Zero-point energy of ¹³⁰Te¹H⁻ from local energies

The ¹Σ⁺ state of ¹³⁰Te¹H⁻, not rotating, is modelled in cm⁻¹ on the whole line by

H = −37.93 d²/dx² + V, V = 27890y² − 900y³ + 800y⁴, y = 1 − e⁻ˣ < 1.

Here x = 1.5(r − 1.673) for a bond length r in Å, and the reduced mass 1.0001 u gives the kinetic coefficient K = 37.93. V was fitted to CCSD(T)/def2-TZVPPD energies from 1.36 to 2.32 Å (rms error 1 cm⁻¹ about its unrounded minimum) and made to keep a single well outside that range; the rounded numbers define H.

Enclose the lowest eigenvalue E₀, and test the spectroscopic formulas for ¹³⁰Te¹H⁻ against it. All claims are about this model, not about experiment.

Bounds, including any figure marked "at least", are rounded outwards (lower ones down, upper ones up). Slacks and percentages come from the printed numbers.

Expanding, V = 27890(x² − 1.032x³ + 0.6604x⁴ + …). Perturbation theory then gives levels Y₀₀ + ωₑ(v + ½) − ωₑxₑ(v + ½)², with ωₑ = 2√(37.93·27890) = 2057.0539, ωₑxₑ = 38.2081 and Dunham's constant Y₀₀ = 0.5524.

A Morse curve D(y − η)² has levels (2v + 1)√(KD)(1 − η) − K(v + ½)². With D = 27649 and η = 0.00013, V minus that curve is about −0.0004673 + 7.189y + 241y² − 900y³ + 800y⁴, which is at least −0.06 (lowest at y = −0.014). So

E₀ ≥ √(37.93·27649)·0.99987 − 37.93/4 − 0.06 ≥ 1014.3.

For A = d/dx + W(y), H = K A†A + U with U = V − KW² + K(1 − y)dW/dy, so E₀ ≥ min U. A linear W repeats the Morse comparison. A term wy² in W would cancel the −900y³ at w ≈ −0.437, and keeps U bounded below for |w| < √(800/37.93) = 4.59. Take

W = −0.51608 + 27.14y − 0.436y²,
U ≈ 1019.318 + 0.03119y − 32.46y² − 2.346y³ + 792.8y⁴.

U has minima 1018.988 at y = −0.142 and 1018.983 at y = 0.144, so E₀ ≥ 1018.98. That removes 90% of the Morse bound's slack. It is still 0.53 under the best upper bound below, 1019.514589. In an uncertified grid solution the discarded K⟨A†A⟩ accounts for 0.00074 cm⁻¹, and the rest is the mean of U above the bound.

From above, take φ = exp(−26.67x − 27.2e⁻ˣ). Integrating by parts, 54.4⟨yⁿ⁺¹⟩ = (1.06 − n)⟨yⁿ⟩ + n⟨yⁿ⁻¹⟩, so ⟨y⟩ = 0.01949, ⟨y²⟩ = 0.018403844, ⟨y³⟩ = 0.00039836 and ⟨y⁴⟩ = 0.0010007. The kinetic energy is 37.93·26.67/2, and

E₀ ≤ ⟨H⟩ ≈ 505.79655 + 513.28321 − 0.35853 + 0.80057, at most 1019.5219.

The local energy Hφ/φ ≈ 1021.04 + 61.9y − 172.1y² − 900y³ + 800y⁴ has variance σ² = 42.571. Also V ≥ 27670(y − 0.0004)² − 1, which puts E₁ above 2985. Temple's inequality, E₀ ≥ ⟨H⟩ − σ²/(E₁ − ⟨H⟩), then lowers ⟨H⟩ by 42.571/(2985 − 1019.5219) ≈ 0.02166, to E₀ ≥ 1019.5001.

Now multiply φ by a polynomial F(y). Any positive ψ gives Barta's bound E₀ ≥ min Hψ/ψ, which is the factorization with W = −ψ′/ψ; a linear program chooses F for it. Temple's bound uses the F of lowest energy (Ritz's). Each slack is the distance below 1019.514589, relative to the anharmonic shift |E₀ − ωₑ/2| = 9.01.

degree ≤ | Barta | slack | Temple | slack | Ritz (upper) | time
0 | 804.1 | 2390% | 1019.5001 | 0.16% | 1019.5219 | 200 ms
2 | 810.8 | 2320% | 1019.499 | 0.17% | 1019.5209 | 400 ms
4 | none better | – | 1019.514585 | 4.4×10⁻⁵% | 1019.514590 | 500 ms
6 | none better | – | 1019.514588 | 1.1×10⁻⁵% | 1019.514589 | 900 ms
8 | none better | – | 1019.514588 | 1.1×10⁻⁵% | 1019.514589 | 1.7 s

As x → ∞ (y → 1) the local energy tends to V(1) − Kp² = 27790 − 37.93·26.67² = 810.812023 for every F that is positive at y = 1, because φ decays faster than the true state. No Barta bound of this form can pass that value.

No Barta bound in the table passes Temple's for φ alone. For ¹³⁰Te¹H⁻ the best enclosure is 1019.514588 ≤ E₀ ≤ 1019.514589 cm⁻¹. Hence ωₑ/2 = 1028.53 is too high by at least 9.0, ωₑ/2 − ωₑxₑ/4 = 1018.975 is too low by at least 0.53 and ωₑ/2 − ωₑxₑ/4 + Y₀₀ = 1019.5273 is too high by at least 0.012.

Gaps and ratios use the printed bounds unless stated. Intermediate decimals and uncertified values are each rounded from full precision. The final lower bound is the table's at degree 6, and the worked certificates are lower rungs.